Lehmann's bounds on two ³A₁′ levels of H₆⁴⁺ (centred trigonal bipyramid, R = 3 bohr)

Two electrons move in the continuum around fixed nuclei: H(2) and H(3) are the poles of a trigonal bipyramid and H(4), H(5) and H(6) its equator, all at a distance R from H(1) at its centre, where R = 3. In atomic units Ĥ = h₁ + h₂ + 1/r₁₂, with h = −∇²/2 − 1/r_H(1) − 1/r_H(2) − 1/r_H(3) − 1/r_H(4) − 1/r_H(5) − 1/r_H(6). Energies omit the nuclear repulsion, 5·1/3 + 6·1/4.243 + 3·1/5.196 + 1/6 ≈ 3.825. The point group is D3h, with H(1) at (0, 0, 0), H(2) at (0, 0, 3.00) and H(4) at (3.00, 0, 0) and the others placed by symmetry. In the sector ³A₁′ (totally symmetric), the levels are E₀ ≤ E₁ ≤ …, with each multiplet counted once. Enclose the lowest few together.

Energy bounds are rounded outwards (lower ones and ρ down, upper ones up), and certified gaps are rounded up. The height above E₀ and its percentage come from the printed bounds.

The states of h below −0.705 are counted by the eigenvalues above 1 of its Birman–Schwinger kernel. Expanding that in 1710 Sturmians, with a bound on the rest, shows that eigenvalue number 33 is at most 0.985, so there are only 32: 7×a₁′ + 4×a₂″ + 6×e′ + 4×e″ + a₂′. Gaussian orbitals |i⟩ approximate those, and e′ + a₁′ + a₂″ more allow for correlation. Bounds on their residuals prove h ≥ Σ eᵢ|i⟩⟨i| − 0.705(1 − P), where P projects on all 36. These are the main ones used below, with their radius about the centre of charge, their mean inverse distance from each kind of centre (which shows where they sit) and their e:

orbital | √⟨r²⟩ | ⟨1/r_H(1)⟩ | ⟨1/r_H(2)⟩ | ⟨1/r_H(4)⟩ | e
1a₁′ | 1.69 | 1.00 | 0.34 | 0.34 | −2.1752
1e′ | 2.90 | 0.40 | 0.26 | 0.47 | −1.7277
2a₁′ | 3.13 | 0.43 | 0.63 | 0.25 | −1.6224
3a₁′ | 3.1 | 0.53 | 0.25 | 0.48 | −1.5872
2e′ | 3.1 | 0.40 | 0.27 | 0.35 | −1.3037
4a₁′ | 3.9 | 0.31 | 0.26 | 0.31 | −1.0256
5a₁′ | 5.0 | 0.37 | 0.24 | 0.22 | −0.9294
6a₁′ | 5.3 | 0.24 | 0.24 | 0.22 | −0.8570

Without repulsion a configuration has its bare energy, the sum of its e. A state with an electron outside P is only known to lie above −2.1752 − 0.705 = −2.8802, a ceiling on every bound from these orbitals. Bazley's projection restores part of the repulsion: by Cauchy–Schwarz, 1/r₁₂ is at least the operator that is (Q r₁₂ Q)⁻¹ on a set Q of configurations and 0 elsewhere, so that replacement lowers every level.

Alone in Q, a configuration is lifted by 1/⟨r₁₂⟩, which is less than its true ⟨1/r₁₂⟩, while the others stay at their bare energies. The lowest few are:

sector | configuration | bare | ⟨r₁₂⟩ | bare + 1/⟨r₁₂⟩ | ⟨1/r₁₂⟩
³A₁′ | 1a₁′ 2a₁′ | −2.1752 − 1.6224 = −3.7976 | 3.401 | −3.50 | 0.328
³A₁′ | 1a₁′ 3a₁′ | −2.1752 − 1.5872 = −3.7624 | 3.367 | −3.47 | 0.332
³A₁′ | 2a₁′ 3a₁′ | −1.6224 − 1.5872 = −3.2096 | 4.229 | −2.97 | 0.261
³A₁′ | 1a₁′ 4a₁′ | −2.1752 − 1.0256 = −3.2008 | 4.013 | −2.95 | 0.284
³A₁′ | 1a₁′ 5a₁′ | −2.1752 − 0.9294 = −3.1046 | 4.897 | −2.90 | 0.254
³A₁′ | 1a₁′ 6a₁′ | −2.1752 − 0.8570 = −3.0322 | 5.238 | −2.84 | 0.226
³A₁′ | 1e′ 2e′ | −1.7277 − 1.3037 = −3.0314 | 4.535 | −2.81 | 0.256

That projection supplies a ρ ≤ Eₙ. Take the lowest n Ritz functions ψ of K correlated Gaussians, with upper bounds λ and residuals r = (Ĥ − λ)ψ. If their matrix of (Ĥ − x)(Ĥ − ρ) has k negative eigenvalues, then at least k levels lie between x and ρ, so Eₙ₋ₖ > x. That is Lehmann's bound. Even with half its kinetic energy, h is certified to stay above −3.1. So with T the electrons' kinetic energy and any s > 0, Ĥ + c ≥ (T + s)/2 for c = 6.2 + s/2. Dividing the product by Ĥ + c gives a weighted bound, in which (ρ + c)μ takes the place of ‖r‖² when x is near λ, for a certified μ ≥ 2⟨r|(T + s)⁻¹|r⟩. For comparison, "one by one" estimates the gap from applying that to single functions from the top down, each taking as its ρ the better of the result for the level above and Bazley's bound on it.

³A₁′ has 8·7/2 (a₁′⊗a₁′) + 5·4/2 (a₂″⊗a₂″) + 7·6/2 (e′⊗e′) + 4·3/2 (e″⊗e″) = 65 configurations. With Q made from the lowest orbitals:

orbitals | size of Q | E₀ ≥ | E₁ ≥ | E₂ ≥
5 | 1 | −3.7624 | −3.5036 | −3.2096
8 | 4 | −3.5029 | −3.4623 | −3.2008
13 | 7 | −3.4979 | −3.4590 | −3.2008
18 | 15 | −3.4966 | −3.4584 | −3.1046
32 | 48 | −3.4916 | −3.4524 | −2.9622
34 | 54 | −3.4916 | −3.4513 | −2.9620
36 | 65 | −3.4910 | −3.4503 | −2.9617

Take n = 2, ρ = −2.962, s = 1 and c = 6.7. In brackets is each Ritz value's gap to its weighted lower bound, with both rounded outwards:

K | λ₀ | λ₁ | seconds
4 | −3.379 (0.926) | −3.344 (0.913) | 0.4
8 | −3.449 (0.362) | −3.418 (0.283) | 0.9
16 | −3.471 (0.094) | −3.432 (0.090) | 2.4
32 | −3.476 (0.027) | −3.436 (0.026) | 6.5
64 | −3.4775 (0.0042) | −3.4381 (0.0040) | 22
128 | −3.47775 (0.00054) | −3.43828 (0.00061) | 92

At K = 128, the certified gaps compare with the estimates from the matrix's diagonal alone:

level | ‖r‖²/(ρ − λ) | unweighted gap | μ(ρ + c)/(ρ − λ) | weighted gap | one by one
E₀ | 0.0438/0.51575 ≈ 0.085 | 0.088 | 7.30×10⁻⁵·3.738/0.51575 ≈ 0.00053 | 0.00054 | 0.0061
E₁ | 0.0546/0.47628 ≈ 0.11 | 0.12 | 7.63×10⁻⁵·3.738/0.47628 ≈ 0.00060 | 0.00061 | 0.00060

level | leading configurations (uncertified) | best enclosure | height above E₀
E₀ | 1a₁′ 2a₁′ 95% | [−3.47829, −3.47775] | —
E₁ | 1a₁′ 3a₁′ 94% | [−3.43889, −3.43828] | [0.03886, 0.04001] (±1.5%)